Three polarized electrons on a sphere around a monopole

Three polarized electrons move on a continuous sphere of radius R = 1 bohr, pierced evenly by six flux quanta (all Landau levels, no Zeeman term). In units of R and ħ²/mR², and with kinetic momenta π, H = Σ½πᵢ² + ΣV over three pairs, with V = 1/r along the chord r. E is the lowest level with L = 0.

Bounds are rounded outwards (lower ones down, upper ones up). Gaps come from the printed numbers.

Shells l = 3, 4, 5, 6, … have energies 1.5, 5.5, 10.5, 16.5, … This symmetry first occurs in the configuration (3)³, and has 1, 1, 1, 1, 1, 1, 1, … multiplets at kinetic energies 4.5, 12.5, 13.5, 17.5, 21.5, 22.5, 23.5, … So r ≤ 2 gives E ≥ 4.5 + 3 × 0.5 = 6.

In Legendre polynomials 1/r = ΣPₖ and r = 4/3 − (4/5)P₁ − (4/21)P₂ − (4/45)P₃ − (4/77)P₄ − … By exchange symmetry and angular momentum J, that state and the first of some other symmetries have these numbers of pairs.
pair | J | ⟨1/r⟩ = ⟨P₀⟩ + ⟨P₁⟩ + … | ⟨r⟩ | L = 0 | L = 2 | L = 3 | L = 4
(3)², antisymmetric | 1 | 1 − 11/16 + 5/16 − 1/12 + 1/132 + … = 315/572 | 119/65 | 0 | 9/7 | 3/14 | 11/14
(3)², antisymmetric | 3 | 1 − 3/8 − 5/72 + 1/12 − 1/132 + … = 1615/2574 | 1.6397 | 3 | 2/3 | 2 | 2/3
(3)², antisymmetric | 5 | 1 + 3/16 − 25/144 − 1/12 − 17/1452 + … ≈ 0.91833 | 1.2244 | 0 | 22/21 | 11/14 | 65/42
For L = 0, first order is 4.5 + 1 × (1.8823), so E ≤ 6.383. Bazley's V ≥ Π(ΠV⁻¹Π)⁻¹Π, with Π projecting on this configuration, puts 1/⟨r⟩ for ⟨1/r⟩, giving 4.5 + 1 × (1.8296) ≈ 6.330. The untouched levels start at 12.5, so E ≥ 6.329.

Projecting V + c on all products under a kinetic cut leaves the others above cut − 3c. For example 1/(V + 14.3) ≈ 0.0656 − 0.00363P₁ − 0.00318P₂ − 0.00282P₃ − … Against Rayleigh–Ritz there, relative to the Coulomb shift 1.88:
cut | multiplets | c | lower | upper | gap | time
21.5 | 4 | 5 | 6.38006 | 6.38042 | 0.019% | 0.18 s
32.5 | 10 | 8.7 | 6.380275 | 6.380328 | 0.0028% | 0.54 s
49.5 | 22 | 14.3 | 6.380307 | 6.380316 | 0.00048% | 14 s (with set-up for all rows)
At the last cut c = 0 would give 6.380234. Altogether 6.380307 ≤ E ≤ 6.380316. In the trial state's main configurations, the projected (and trial) state has weight 1.000 (1.000) in (3)³, and its pairs average P₁ ≈ −0.378 (−0.378), P₂ ≈ −0.070 (−0.070) and P₃ ≈ 0.087 (0.087).

The same method encloses those other symmetries' lowest levels.
symmetry | first in | first order | lowest level | against E
L = 2 | (3)³ | 4.5 + 1 × (0.7080 + 0.4183 + 0.9621) ≈ 6.588 | [6.56819, 6.56916] | 0.187874 to 0.188853 above
L = 3 | (3)³ | 4.5 + 1 × (0.1180 + 1.2549 + 0.7215) ≈ 6.594 | [6.57461, 6.57533] | 0.194294 to 0.195023 above
L = 4 | (3)³ | 4.5 + 1 × (0.4327 + 0.4183 + 1.4212) ≈ 6.772 | [6.7425, 6.7437] | 0.362184 to 0.363393 above